Three lower bounds compared for a quadratic-plus-quartic potential in three dimensions

(a) A particle in three dimensions has H = −∇² + V with V = r⁴/2 + r²/4 (ħ²/2m = 1). E₀ is its lowest energy. Bound E₀ by a solvable potential, by a factorization and by Temple's inequality.
(b) As in (a), with V = r⁴/2 + r².

Bounds are rounded outwards (lower ones down, upper ones up). Gaps, percentages and ratios of misses come from the rounded numbers as printed.

(a) The ground state has no node, so work among radial states. Here ∇²ψ = ψ″ + 2ψ′/r, with weight r².

The harmonic potential V₀ = 25r²/16 has levels eₙ = (5/4)(4n + 3). Since
  V − V₀ + 7/8 = r⁴/2 − 21r²/16 + 7/8 = (1/2)(r² − 21/16)² + 7/512 ≥ 0
min–max gives E₀ ≥ 15/4 − 7/8 = 23/8.

For real W(r), integrating ‖ψ′ + Wψ‖² by parts gives H = A†A + U, with A = d/dr + W and U = V + div W − W², where div W = W′ + 2W/r (it is enough to treat ψ that vanish near r = 0). As A†A ≥ 0, E₀ ≥ inf U, and a number lies under U if the difference can be written with no negative term. With W = kr² + br + a, U = (1/2 − k²)r⁴ − 2bkr³ + (−2ak − b² + 1/4)r² + (4k − 2ab)r + 3b − a² + 2a/r, and inf U is largest near a = 0.132, b = 0.689 and k = 0.458. For W = 19r²/40 + 27r/40 + 21/160,
  div W = 19r/10 + 81/40 + 21/(80r) and W² = 361r⁴/1600 + 513r³/800 + 1857r²/3200 + 567r/3200 + 441/25600
  U = 439r⁴/1600 − 513r³/800 − 1057r²/3200 + 5513r/3200 + 51399/25600 + 21/(80r)
  r(U − 649/200) = 439r⁵/1600 − 513r⁴/800 − 1057r³/3200 + 5513r²/3200 − 31673r/25600 + 21/80 = (r − 1/2)²[(r − 3/2)²(439r/1600 + 2391/6400) + (529/6400)(r − 73/46)²] + 19r/6400 + 1/3200 ≥ 0
so E₀ ≥ 649/200 = 3.245.

Let E₁ be the next level in this sector. The harmonic potential V₀ = 9r²/4 has levels eₙ = (3/2)(4n + 3). Since
  V − V₀ + 2 = r⁴/2 − 2r² + 2 = (1/2)(r² − 2)² ≥ 0
min–max gives E₁ ≥ 21/2 − 2 = 17/2. If E₁ ≥ ρ, then (H − E₀)(H − ρ) ≥ 0, so a state of mean energy η < ρ and variance σ² gives Temple's bounds η − σ²/(ρ − η) ≤ E₀ ≤ η.

For ψ = φ = e^(−3r²/4), (H − 9/2)ψ = (r⁴/2 − 2r²)φ. Averaging over the normalized φ², ⟨rⁿ⁺²⟩/⟨rⁿ⟩ = (n + 3)/3, so ⟨r²⟩ = 1, ⟨r⁴⟩ = 5/3, ⟨r⁶⟩ = 35/9 and ⟨r⁸⟩ = 35/3. Then
  (ψ, (H − 9/2)ψ) = ⟨r⁴/2 − 2r²⟩ = 5/6 − 2 = −7/6
  ‖(H − 9/2)ψ‖² = ⟨r⁸/4 − 2r⁶ + 4r⁴⟩ = 35/12 − 70/9 + 20/3 = 65/36
so η = 9/2 − 7/6 = 10/3 and σ² = 65/36 − (7/6)² = 4/9. Thus E₀ ≥ 10/3 − (4/9)/(17/2 − 10/3) = 302/93 > 3.247.

So 3.247 ≤ E₀ ≤ 3.334, a gap of 2.6% of the zero-point energy. Numerically (uncertified) E₀ ≈ 3.2929. On the same scale the lower bounds 2.875, 3.245 and 3.247 miss it by 13%, 1.5% and 1.4%, and the upper by 1.2%.

(b) The harmonic potential V₀ = 9r²/4 has levels eₙ = (3/2)(4n + 3). Since
  V − V₀ + 25/32 = r⁴/2 − 5r²/4 + 25/32 = (1/2)(r² − 5/4)² ≥ 0
min–max gives E₀ ≥ 9/2 − 25/32 = 119/32.

With W = kr² + br + a, U = (1/2 − k²)r⁴ − 2bkr³ + (−2ak − b² + 1)r² + (4k − 2ab)r + 3b − a² + 2a/r, and inf U is largest near a = 0.100, b = 1.02 and k = 0.384. For W = 2r²/5 + r + 13/120,
  div W = 8r/5 + 3 + 13/(60r) and W² = 4r⁴/25 + 4r³/5 + 163r²/150 + 13r/60 + 169/14400
  U = 17r⁴/50 − 4r³/5 − 13r²/150 + 83r/60 + 43031/14400 + 13/(60r)
  r(U − 321/80) = 17r⁵/50 − 4r⁴/5 − 13r³/150 + 83r²/60 − 14749r/14400 + 13/60 = (r − 1/2)²[(r − 4/3)²(17r/50 + 13267/32640) + (2187/54400)(r − 460/243)²] + r/2880 ≥ 0
so E₀ ≥ 321/80 > 4.012.

The harmonic potential V₀ = 9r²/4 has levels eₙ = (3/2)(4n + 3). Since
  V − V₀ + 4/5 = r⁴/2 − 5r²/4 + 4/5 = (1/2)(r² − 5/4)² + 3/160 ≥ 0
min–max gives E₁ ≥ 21/2 − 4/5 = 97/10.

For ψ = φ = e^(−5r²/6), (H − 5)ψ = (r⁴/2 − 16r²/9)φ. Averaging over the normalized φ², ⟨rⁿ⁺²⟩/⟨rⁿ⟩ = 3(n + 3)/10, so ⟨r²⟩ = 9/10, ⟨r⁴⟩ = 27/20, ⟨r⁶⟩ = 567/200 and ⟨r⁸⟩ = 15309/2000. Then
  (ψ, (H − 5)ψ) = ⟨r⁴/2 − 16r²/9⟩ = 27/40 − 8/5 = −37/40
  ‖(H − 5)ψ‖² = ⟨r⁸/4 − 16r⁶/9 + 256r⁴/81⟩ = 15309/8000 − 126/25 + 64/15 = 27367/24000
so η = 5 − 37/40 = 163/40 and σ² = 27367/24000 − (37/40)² = 427/1500. Thus E₀ ≥ 163/40 − (427/1500)/(97/10 − 163/40) > 4.024.

So 4.024 ≤ E₀ ≤ 4.075, a gap of 1.3% of the zero-point energy. Numerically (uncertified) E₀ ≈ 4.0519. On the same scale the lower bounds 3.718, 4.012 and 4.024 miss it by 8.2%, 0.98% and 0.69%, and the upper by 0.57%. Here Temple's inequality comes 0.0399/0.0279 ≈ 1.4 times closer than the factorization.